Temple's bound by hand for the lowest S level of charges −2, −1, +5 with masses 3, 1, ∞

Particles 1, 2 and 3 have charges −2, −1, +5 and masses 3, 1, ∞, and move in continuous space. With ħ = 1,
H = p₁²/6 + p₂²/2 − 10/r₁ − 5/r₂ + 2/r₁₂,
where r₁ and r₂ are measured from particle 3.
The S sector has L = 0 and even parity. Its continuum starts at E∞ = −150, the 1s energy of the pair (1, 3). Enclose its lowest level E₁ with a single exponential, relative to the binding energy B = E∞ − E₁.

Bounds are rounded outwards (lower ones down, upper ones up). Gaps and the final percentages come from the printed numbers.

The next level. Removing the positive term 2/r₁₂ lowers the first levels to −162.5 (1s1s), −153.125 (1s2s) and −151.388… (1s3s). On 1s1s and 1s2s, r₁₂ has the matrix D ≈ [0.30539, −0.11063; −0.11063, 1.2014], and by Cauchy–Schwarz 1/r₁₂ is at least the operator that is D⁻¹ on them and 0 elsewhere (Bazley's projection). Adding 2D⁻¹ to their energies gives [−155.725, 0.624; 0.624, −151.403], with eigenvalues −155.813 and −151.315. 1s3s and the higher states stay put, so, rounding down, E₂ ≥ −151.39. With no level in between, (H − E₁)(H + 151.39) ≥ 0, which is Temple's E₁ ≥ ⟨H⟩ − σ²/(−151.39 − ⟨H⟩) for a state with ⟨H⟩ < −151.39 and variance σ².

An uncorrelated function. Take φ = exp(−30r₁ − r₂), with θᵢ the angle at particle i:
Hφ/φ = −150.5 − 4/r₂ + 2/r₁₂.
Here ⟨1/r₂⟩ = 1 and ⟨1/r₁₂⟩ = 29730/29791, so ⟨H⟩ ≈ −150.5000 − 4.0000 + 1.9959 = −152.5041, which rounds up to −152.504. Also ⟨1/r₁₂²⟩ ≈ 1.976, ⟨1/r₂²⟩ = 2 and ⟨1/(r₂r₁₂)⟩ = 1830/961. The covariances of 1/r₂ and 1/r₁₂ are
[1.00, 0.906; 0.906, 0.980].
Weighted by the coefficients in Hφ/φ, the diagonal gives 16.00 + 3.92 and the cross terms −14.50, so σ² ≈ 5.42. Subtracting 5.42/1.114 gives −157.37 ≤ E₁ ≤ −152.504.

A correlated function. Take φ = exp(−30r₁ − r₂ + 0.05r₁₂):
Hφ/φ ≈ −150.50167 − 4/r₂ + 29/(15r₁₂) + 0.5 cos θ₁ + 0.05 cos θ₂.
Here ⟨1/r₂⟩ ≈ 0.95009, ⟨1/r₁₂⟩ ≈ 0.94814, ⟨cos θ₁⟩ ≈ 0.033271 and ⟨cos θ₂⟩ ≈ 0.99814, so ⟨H⟩ ≈ −150.50167 − 3.80036 + 1.83307 + 0.01664 + 0.04991 = −152.40241, which rounds up to −152.402. The covariances of 1/r₂, 1/r₁₂, cos θ₁ and cos θ₂ are
[0.90337, 0.82191, 0.027397, −0.0069296; 0.82191, 0.88537, −2.2684e-4, −0.0068052; 0.027397, −2.2684e-4, 0.33309, −2.2684e-4; −0.0069296, −0.0068052, −2.2684e-4, 1.9847e-4].
Weighted by the coefficients in Hφ/φ, the diagonal gives 14.4539 + 3.3093 + 0.0833 + 0.0000005 and the cross terms −12.8208, so σ² ≈ 5.026. Subtracting 5.026/1.012 gives −157.37 ≤ E₁ ≤ −152.402.

For scale, a separate calculation with 111 Hylleraas terms gives −154.61864 ≤ E₁ ≤ −154.61769, whose upper end gives B ≈ 4.62. These are several choices of exp(−αr₁ − βr₂ + γr₁₂), some tuned on a coarse grid:
choice | α, β, γ | E₁ ≤ | σ² | E₁ ≥ | gap/B
hydrogenic | 30, 5, 0 | −152.879 | 81.6 | −207.7 | 12
tuned for ⟨H⟩ at γ = 0 | 30, 3, 0 | −154.59 | 14.4 | −159.09 | 0.97
tuned for Temple at γ = 0 | 30, 1, 0 | −152.504 | 5.42 | −157.37 | 1.1
tuned for ⟨H⟩ | 30, 3.2, 0.15 | −154.60 | 11.66 | −158.24 | 0.79
tuned for Temple | 30, 1, 0.05 | −152.402 | 5.026 | −157.37 | 1.1
exact cusps | 30, 5, 1.5 | −154.208 | 72.5 | −180.0 | 5.6

One more term, ψ = (1 + t f) exp(−30r₁ − r₂ + 0.05r₁₂), with t chosen for the lower bound:
f | t | E₁ ≤ | σ² | E₁ ≥ | gap/B
r₁₂² | −0.012 | −152.48 | 5.23 | −157.28 | 1.0
The table leaves out f = r₁₂, r₁r₂ cos θ₃, (r₁ − r₂)², r₁r₂, r₁, r₂, r₂² and (r₁₂ − r₂), each of which removes under 3% of the lower bound's error. For f = r₁₂², in Lehmann's form, E₁ ≥ −151.39 + ‖(H + 151.39)ψ‖²/⟨ψ|H + 151.39|ψ⟩ ≈ −151.39 − (6.0506 + 15.899t + 517.82t²)/(1.0124 + 0.19311t − 17.161t²), which at t = −0.012 is at least −157.28.

Measured from −154.61769, that function's upper bound is 46% of B higher and its lower bound 58% lower, against 170% without repulsion. Bazley's small matrix itself gives E₁ ≥ −155.82, which is 26% lower, and so beats every Temple bound from these one- and two-term functions.